Eight strictly correlated electrons in a dome-shaped dot

In the continuous plane, eight electrons have a density ρ ∝ (1 − r²/4)^(3/2) for r < 2. Pairs at distance d repel with w = 1/d. V is the least mean repulsion of any plan, a joint distribution of the 8 positions with density ρ.

Bounds on V and on integrals are rounded outwards (lower ones down, upper ones up), and percentages come from the printed numbers unless stated otherwise. The tangent's constant term is rounded down.

For a closed-form bound, project each position stereographically to a unit vector X in three dimensions, with r = 0.88 on the equator. Then 1/d = cc′/|X − X′| for c² = 1.76/(0.7744 + r²). By its tangent in |X − X′|² near 1.5², 1/|X − X′| is at least 0.7037 + 0.2963 X·X′. The pair sums are squares of Σc and ΣcX less self-terms, and a mean square is at least the squared mean. With ∫ρc ≥ 8.246, ∫ρc² ≤ 8.915 and |∫ρcX| ≥ 0.61, this gives V ≥ ½[0.7037(8.246² − 8.915) + 0.2963(0.61² − 8.915)] ≥ 19.5.

Upper bounds. The mean number N(r) within r is 1, 2, … at r = 0.456, 0.659, 0.828, 0.984, 1.14, 1.30, 1.50. Cut ρ into 1600 thin annuli of equal weight, deal them into 200 equally likely configurations, optimize each one's angles and rotate it at random. Placing electrons at N(r) = t, 1 + t, 2 + t, … for 0 < t < 1 gives V ≤ 21.2561, the zigzag t, 2 − t, 2 + t, 4 − t, 4 + t, … gives 21.1637, and annealing the deal gives 21.1406 (4 s).

Lower bounds. Suppose w ≥ g = u(r) + u(r′) + Σ_{l≤L} K_l(r, r′) cos lθ at all radii and mutual angles θ, where each kernel K_l is positive semidefinite. Summed over all pairs and self-pairs, its term is a sum of squared multipole moments, which average at least those of ρ (zero for l > 0). So V ≥ 7∫ρu + ½∬ρρK₀ − ½Σ∫ρK_l(r, r). A semidefinite program finds g in 18 radial splines, and interval arithmetic checks it everywhere, lowering it slightly where needed. Gaps to the best plan are relative to its repulsion:
L | unknowns | V ≥ | gap | time | g at r = r′ = 0.98
0 | 171 | 15.6642 | 26% | 6 s | 0.510
1 | 342 | 19.5465 | 7.5% | 8 s | 0.716 + 0.288 cos θ
2 | 513 | 20.7220 | 2.0% | 8 s | 0.831 + 0.445 cos θ + 0.125 cos 2θ
3 | 684 | 21.0598 | 0.38% | 9 s | 0.899 + 0.546 cos θ + 0.199 cos 2θ + 0.055 cos 3θ
4 | 855 | 21.1195 | 0.10% | 11 s | 0.937 + 0.604 cos θ + 0.244 cos 2θ + 0.086 cos 3θ + 0.019 cos 4θ
6 | 1197 | 21.1210 | 0.093% | 13 s | 0.937 + 0.604 cos θ + 0.245 cos 2θ + 0.087 cos 3θ + 0.020 cos 4θ
Terms of g under 0.0005 in size are left out.

So 21.1210 ≤ V ≤ 21.1406. What follows is uncertified. In the best plan, multipole fluctuations account for 10% of the unrounded gap (l = 0), 19% (l = 1), 6% (l = 2), 5% (l = 3) and 3% (l = 4). The rest is any other l, w − g on the plan's pairs, and discretization.

The bound's derivative approximates the Kantorovich potential v = δV/δρ; a trap −v would balance the repulsion. The last three columns are averages over the best plan, for an electron at r and for the count within r:
r | N(r) | ρ | v − v(1.8) | r² × outward force | distance to nearest neighbour | count's variance
0.2 | 0.20 | 1.6 | 3.98 | 0.04 | 0.82 | 0.16
0.35 | 0.60 | 1.5 | 3.80 | 0.18 | 0.86 | 0.24
0.54 | 1.38 | 1.4 | 3.44 | 0.66 | 0.86 | 0.24
0.68 | 2.12 | 1.3 | 3.09 | 1.31 | 0.86 | 0.19
0.81 | 2.89 | 1.2 | 2.71 | 2.00 | 0.86 | 0.47
0.93 | 3.65 | 1.1 | 2.34 | 2.75 | 0.91 | 0.43
1 | 4.10 | 1.0 | 2.12 | 3.22 | 0.94 | 0.17
1.2 | 5.38 | 0.81 | 1.49 | 4.36 | 0.96 | 1.12
1.3 | 5.97 | 0.70 | 1.20 | 4.79 | 0.99 | 0.70
1.4 | 6.51 | 0.58 | 0.923 | 5.15 | 1.0 | 0.30
1.6 | 7.38 | 0.34 | 0.427 | 5.75 | 1.2 | 0.35
1.8 | 7.87 | 0.13 | 0 | 6.54 | 1.2 | 0.11

How closely the rounded series for g follow w at r = r′ = 0.98 (rounded and not yet lowered, they can slightly exceed it):
θ | w | L = 1 | L = 2 | L = 4 | L = 6
15° | 3.909 | 0.994 | 1.369 | 1.802 | 1.804
30° | 1.971 | 0.965 | 1.279 | 1.573 | 1.573
45° | 1.333 | 0.920 | 1.146 | 1.284 | 1.283
60° | 1.020 | 0.860 | 0.991 | 1.022 | 1.020
75° | 0.838 | 0.791 | 0.838 | 0.831 | 0.830
90° | 0.722 | 0.716 | 0.706 | 0.712 | 0.712
105° | 0.643 | 0.641 | 0.608 | 0.640 | 0.640
120° | 0.589 | 0.572 | 0.546 | 0.590 | 0.590
150° | 0.528 | 0.467 | 0.508 | 0.526 | 0.526
180° | 0.510 | 0.428 | 0.511 | 0.510 | 0.511

Each program's dual is a relaxed pair distribution. In any plan 8 + 2⟨Σ_{i<j} cos lθ⟩ is a mean square, but these distributions need to keep it nonnegative only for l ≤ L:
l | L = 1 | L = 2 | L = 4 | L = 6 | plan
1 | 0.4 | 0.1 | 0.03 | 0.04 | 0.03
2 | −42 | 1.8 | 1.6 | 1.6 | 1.9
3 | 29 | −30 | 2.1 | 2.2 | 1.0
4 | 45 | 34 | 0.5 | 0.4 | 1.3
5 | −20 | 10 | 4 | 6 | 3
6 | −14 | 31 | 25 | 24 | 24

Some of the plan's configurations, as radii and angles from the outermost, with their repulsion before rounding:
1.9 at 0°, 1.1 at 175°, 1.0 at 290°, 1.0 at 117°, 0.98 at 233°, 0.94 at 58°, 0.64 at 351°, 0.14 at 173°: repulsion 21.6
1.7 at 0°, 1.3 at 177°, 1.0 at 293°, 1.0 at 117°, 0.95 at 235°, 0.94 at 59°, 0.56 at 352°, 0.25 at 170°: repulsion 21.4
1.6 at 0°, 1.5 at 78°, 1.2 at 250°, 1.2 at 182°, 0.83 at 311°, 0.73 at 123°, 0.58 at 34°, 0.32 at 225°: repulsion 21.0
1.5 at 0°, 1.4 at 75°, 1.3 at 249°, 1.2 at 180°, 0.83 at 308°, 0.72 at 124°, 0.52 at 31°, 0.38 at 223°: repulsion 21.0
1.5 at 0°, 1.4 at 117°, 1.3 at 288°, 1.2 at 187°, 0.89 at 57°, 0.65 at 239°, 0.49 at 339°, 0.43 at 134°: repulsion 21.0